Local energies for two electrons on an open chain of five sites

The bonds ⟨ij⟩ are 1–2, 2–3, 3–4, 4–5. An up and a down electron hop with amplitude −t, and have energy U on the same site and V on bonded sites. Enclose the lowest eigenvalue E₀ for
  (a) t = 1; U = 6; V = 1
  (b) t = 3 on 1–2, 4–5 and 2 elsewhere; U = 8; V = −1
  (c) t = 2; U = 4; V = 3

Bounds are rounded outwards (lower ones down, upper ones up). Percentages come from the rounded numbers as printed.

(a) Let ψ depend on the particles' sites, in the order named. No off-diagonal element is positive, so by Perron–Frobenius some ground state is nonnegative and has every symmetry. Up to the site permutation (1 5)(2 4), and exchanging the electrons, the amplitudes (with their weights) are ψ₁ on [1,1] (2), ψ₂ on [1,2] (4), ψ₃ on [1,3] (4), ψ₄ on [1,4] (4), ψ₅ on [1,5] (2), ψ₆ on [2,2] (2), ψ₇ on [2,3] (4), ψ₈ on [2,4] (2), ψ₉ on [3,3] (1). The weight w counts the configurations that share an amplitude. H is symmetric for the squared norm Σ wψ², and ⟨H⟩ = Σ wψ(Hψ)/Σ wψ². On the amplitudes, H acts as
  (Hψ)₁ = 6ψ₁ − 2ψ₂
  (Hψ)₂ = −ψ₁ + ψ₂ − ψ₃ − ψ₆
  (Hψ)₃ = −ψ₂ − ψ₄ − ψ₇
  (Hψ)₄ = −ψ₃ − ψ₅ − ψ₈
  (Hψ)₅ = −2ψ₄
  (Hψ)₆ = −2ψ₂ + 6ψ₆ − 2ψ₇
  (Hψ)₇ = −ψ₃ − ψ₆ + ψ₇ − ψ₈ − ψ₉
  (Hψ)₈ = −2ψ₄ − 2ψ₇
  (Hψ)₉ = −4ψ₇ + 6ψ₉
The row sums are 4, −2, −3, −3, −2, 2, −3, −4, 2, so E₀ ≥ −4 (Gershgorin).

For any positive ψ, the lowest level is a weighted average of the entry-by-entry ratios Hψ/ψ, as the overlap of ψ with that nonnegative ground state shows. So the least ratio is a lower bound (Barta), while ⟨H⟩ is an upper bound. ψ = (1, 1, 2, 3, 2, 1, 2, 4, 1) gives Hψ = (4, −3, −6, −8, −6, 0, −6, −10, −2), with ratios of about 4, −3, −3, −2.67, −3, 0, −3, −2.5, −2. The least gives E₀ ≥ −3, and ⟨H⟩ = (8 − 12 − 48 − 96 − 24 − 48 − 80 − 2)/(2 + 4 + 16 + 36 + 8 + 2 + 16 + 32 + 1) = −302/117 ≤ −2.5811.

ψ = (1, 4, 10, 13, 10, 3, 9, 16, 5) gives Hψ = (−2, −10, −26, −36, −26, −8, −25, −44, −6), with ratios of about −2, −2.5, −2.6, −2.77, −2.6, −2.67, −2.78, −2.75, −1.2. The least gives E₀ ≥ −25/9 ≥ −2.7778, and ⟨H⟩ = (−4 − 160 − 1040 − 1872 − 520 − 48 − 900 − 1408 − 30)/(2 + 64 + 400 + 676 + 200 + 18 + 324 + 512 + 25) = −5982/2221 ≤ −2.6933.

Hence −2.7778 ≤ E₀ ≤ −2.6933, a gap of 3.1% of the trial energy's depth below the best unsymmetrized configuration (at 0). Numerically (uncertified) E₀ ≈ −2.6988, so the lower bound has 93% of the slack.

(b) Now
  (Hψ)₁ = 8ψ₁ − 6ψ₂
  (Hψ)₂ = −3ψ₁ − ψ₂ − 2ψ₃ − 3ψ₆
  (Hψ)₃ = −2ψ₂ − 2ψ₄ − 3ψ₇
  (Hψ)₄ = −2ψ₃ − 3ψ₅ − 3ψ₈
  (Hψ)₅ = −6ψ₄
  (Hψ)₆ = −6ψ₂ + 8ψ₆ − 4ψ₇
  (Hψ)₇ = −3ψ₃ − 2ψ₆ − ψ₇ − 2ψ₈ − 2ψ₉
  (Hψ)₈ = −6ψ₄ − 4ψ₇
  (Hψ)₉ = −8ψ₇ + 8ψ₉
The row sums are 2, −9, −7, −8, −6, −2, −10, −10, 0, so E₀ ≥ −10.

ψ = (2, 4, 4, 5, 4, 3, 5, 6, 3) gives Hψ = (−8, −27, −33, −38, −30, −20, −41, −50, −16), with ratios of about −4, −6.75, −8.25, −7.6, −7.5, −6.67, −8.2, −8.33, −5.33. The least gives E₀ ≥ −25/3 ≥ −8.3334, and ⟨H⟩ = (−32 − 432 − 528 − 760 − 240 − 120 − 820 − 600 − 48)/(8 + 64 + 64 + 100 + 32 + 18 + 100 + 72 + 9) = −3580/467 ≤ −7.6659.

ψ = (3, 7, 10, 13, 10, 6, 13, 17, 7) gives Hψ = (−18, −54, −79, −101, −78, −46, −103, −130, −48), with ratios of about −6, −7.71, −7.9, −7.77, −7.8, −7.67, −7.92, −7.65, −6.86. The least gives E₀ ≥ −103/13 ≥ −7.9231, and ⟨H⟩ = (−108 − 1512 − 3160 − 5252 − 1560 − 552 − 5356 − 4420 − 336)/(18 + 196 + 400 + 676 + 200 + 72 + 676 + 578 + 49) ≤ −7.7682.

Hence −7.9231 ≤ E₀ ≤ −7.7682, a gap of 2.3% of the trial energy's depth below the best unsymmetrized configuration (at −1). Numerically E₀ ≈ −7.7718, so the lower bound has 98% of the slack.

(c) Now
  (Hψ)₁ = 4ψ₁ − 4ψ₂
  (Hψ)₂ = −2ψ₁ + 3ψ₂ − 2ψ₃ − 2ψ₆
  (Hψ)₃ = −2ψ₂ − 2ψ₄ − 2ψ₇
  (Hψ)₄ = −2ψ₃ − 2ψ₅ − 2ψ₈
  (Hψ)₅ = −4ψ₄
  (Hψ)₆ = −4ψ₂ + 4ψ₆ − 4ψ₇
  (Hψ)₇ = −2ψ₃ − 2ψ₆ + 3ψ₇ − 2ψ₈ − 2ψ₉
  (Hψ)₈ = −4ψ₄ − 4ψ₇
  (Hψ)₉ = −8ψ₇ + 4ψ₉
The row sums are 0, −3, −6, −6, −4, −4, −5, −8, −4, so E₀ ≥ −8.

ψ = (1, 2, 3, 3, 2, 2, 3, 4, 3) gives Hψ = (−4, −6, −16, −18, −12, −12, −15, −24, −12), with ratios of about −4, −3, −5.33, −6, −6, −6, −5, −6, −4. The least gives E₀ ≥ −6, and ⟨H⟩ = (−8 − 48 − 192 − 216 − 48 − 48 − 180 − 192 − 36)/(2 + 16 + 36 + 36 + 8 + 8 + 36 + 32 + 9) = −968/183 ≤ −5.2896.

ψ = (2, 4, 9, 12, 9, 6, 9, 15, 8) gives Hψ = (−8, −22, −50, −66, −48, −28, −49, −84, −40), with ratios of about −4, −5.5, −5.56, −5.5, −5.33, −4.67, −5.44, −5.6, −5. The least gives E₀ ≥ −28/5 = −5.6, and ⟨H⟩ = (−32 − 352 − 1800 − 3168 − 864 − 336 − 1764 − 2520 − 320)/(8 + 64 + 324 + 576 + 162 + 72 + 324 + 450 + 64) = −2789/511 ≤ −5.4579.

Hence −5.6 ≤ E₀ ≤ −5.4579, a gap of 2.6% of the trial energy's depth below the best unsymmetrized configuration (at 0). Numerically E₀ ≈ −5.4645, so the lower bound has 95% of the slack.